Bottom of the lowest band, from local energies, in a tetragonal lattice with space group P4₁22

A particle in the infinite continuum has H = −∇² + V, where

V = −0.3 C₁ − 0.4 C₂
C₁ = cos x + cos y
C₂ = cos x sin y cos z − sin x cos y sin z

The coordinates are the phases bᵢ·r of the cell's reciprocal basis, so ∇² = ∂x² + ∂y² + 0.75∂z², with energies in units of ħ²b₁²/2m. Reciprocal vectors G = (h, j, l) have integer entries, and |G|² = h² + j² + 0.75l². Bound the least energy E₀, which is measured from V's mean.

Bounds are rounded outwards (lower ones down, upper ones up). Percentages come from the printed numbers.

Term by term V ≥ −(0.3×2 + 0.4×2) = −1.4, and subdividing the cell proves V ≥ v = −0.801. To improve on E₀ ≥ −0.801, write H = (∇ + ∇S)†·(∇ + ∇S) + ε, with S real and periodic. Here ε = V + ∇²S − |∇S|² is the local energy of exp(−S). The first term is nonnegative and annihilates exp(−S), so min ε ≤ E₀ ≤ max ε (Barta).

Build S from C₁ and C₂. Each symmetrized wave C below has −∇²C = tC, so its coefficient in ∇Cᵢ·∇Cⱼ is that in CᵢCⱼ times (tᵢ + tⱼ − t)/2.

wave | t | size at most
C₁ | 1 | 2
C₂ | 2.75 | 2
C₃ = sin x sin z − sin y cos z | 1.75 | 2
C₄ = cos x cos y | 2 | 1
C₅ = cos 2x + cos 2y | 4 | 2
C₆ = sin 2x cos y sin z − cos x sin 2y cos z | 5.75 | 2
C₇ = cos 2x sin y cos z − sin x cos 2y sin z | 5.75 | 2
C₈ = cos 2x cos 2z − cos 2y cos 2z | 7 | 2
C₉ = cos 2x cos 2y | 8 | 1
C₁₀ = sin 2x sin 2y sin 2z | 11 | 1

C₁² = 1 + 2 C₄ + (1/2) C₅, so |∇C₁|² = 1 − (1/2) C₅
C₁C₂ = −(1/2) C₃ − (1/2) C₆ + (1/2) C₇, so ∇C₁·∇C₂ = −(1/2) C₃ + (1/2) C₆ − (1/2) C₇
C₂² = 1/4 + (1/4) C₈ − (1/4) C₉ − (1/4) C₁₀, so |∇C₂|² = 11/16 − (3/16) C₈ + (5/16) C₉ + (11/16) C₁₀

For S = s₁C₁ + s₂C₂, ε has mean −s₁² − 0.6875 s₂², and its terms include C₁ times −0.3 − s₁ and C₂ times −0.4 − 2.75 s₂.

The coefficients −0.3 and −8/55 would make ∇²S cancel V. Tuned for a term-by-term estimate, S = −0.29 C₁ − 0.14 C₂ gives
ε = −0.097575 − 0.01 C₁ − 0.015 C₂ + 0.0406 C₃ + 0.04205 C₅ − 0.0406 C₆ + 0.0406 C₇ + 0.003675 C₈ − 0.006125 C₉ − 0.013475 C₁₀.
The waves add up to at most 0.4047 in size, so E₀ ≥ −0.503.

Tuned for the true minimum, S = −0.21 C₁ − 0.14 C₂ gives
ε = −0.057575 − 0.09 C₁ − 0.015 C₂ + 0.0294 C₃ + 0.02205 C₅ − 0.0294 C₆ + 0.0294 C₇ + 0.003675 C₈ − 0.006125 C₉ − 0.013475 C₁₀.
At (0, 0, 0), ε ≈ −0.200, and subdivision proves −0.219 ≤ ε ≤ 0.18 everywhere.

Since min ε is concave in S, it can be maximized numerically, and then proved by subdivision. The listed waves join S in order of their terms' sizes in the last ε above. The shortfall is measured from the upper end of −0.101754 ≤ E₀ ≤ −0.101753, which Ritz's method and a Schur complement give in 575 fully symmetric functions (the ground state is positive, so it has that symmetry).

waves in S | rounded coefficients of C₁, C₂ | E₀ ≥ | relative shortfall | time
C₁ and C₂ | −0.21, −0.14 | −0.218 | 114% | 55 ms
+ C₃, C₆ | −0.25, −0.13 | −0.174 | 71% | 0.3 s
+ C₅, C₇, C₁₀ | −0.29, −0.14 | −0.122 | 20% | 0.9 s
+ C₄, C₈, C₉ | −0.28, −0.14 | −0.119 | 17% | 2.2 s
+ 10 more from the previous row's ε | −0.29, −0.14 | −0.1053 | 3.5% | 0.8 s
+ 20 more from the previous row's ε | −0.29, −0.14 | −0.10251 | 0.74% | 1.4 s

Second-order perturbation theory gives −0.3²×1/1 − 0.4²×(1/4)/2.75 ≈ −0.1045, which is provably too low, by about 2.7% of |E₀|.

Scale V by λ, and compare the first row's bound and relative shortfall with those of the Schur complement on the 5 functions of least t, which lowers λV among the rest to a floor proved afresh for each λ. Barta's bounds use the unrounded coefficients.

λ | E₀ at most | floor of λV | rounded coefficients in S | Barta | Schur
0.25 | −0.00652283 | −0.201 | −0.069, −0.038 | −0.01866 (186%) | −0.00652302 (0.0029%)
1 | −0.101753 | −0.801 | −0.21, −0.14 | −0.218 (114%) | −0.10193 (0.17%)
4 | −1.234 | −3.21 | −0.47, −0.42 | −1.63 (32%) | −1.311 (6.2%)
16 | −8.35 | −12.9 | −1.0, −1.1 | −9.03 (8.1%) | −11.14 (33%)

Barta's bound is the higher only at λ = 16.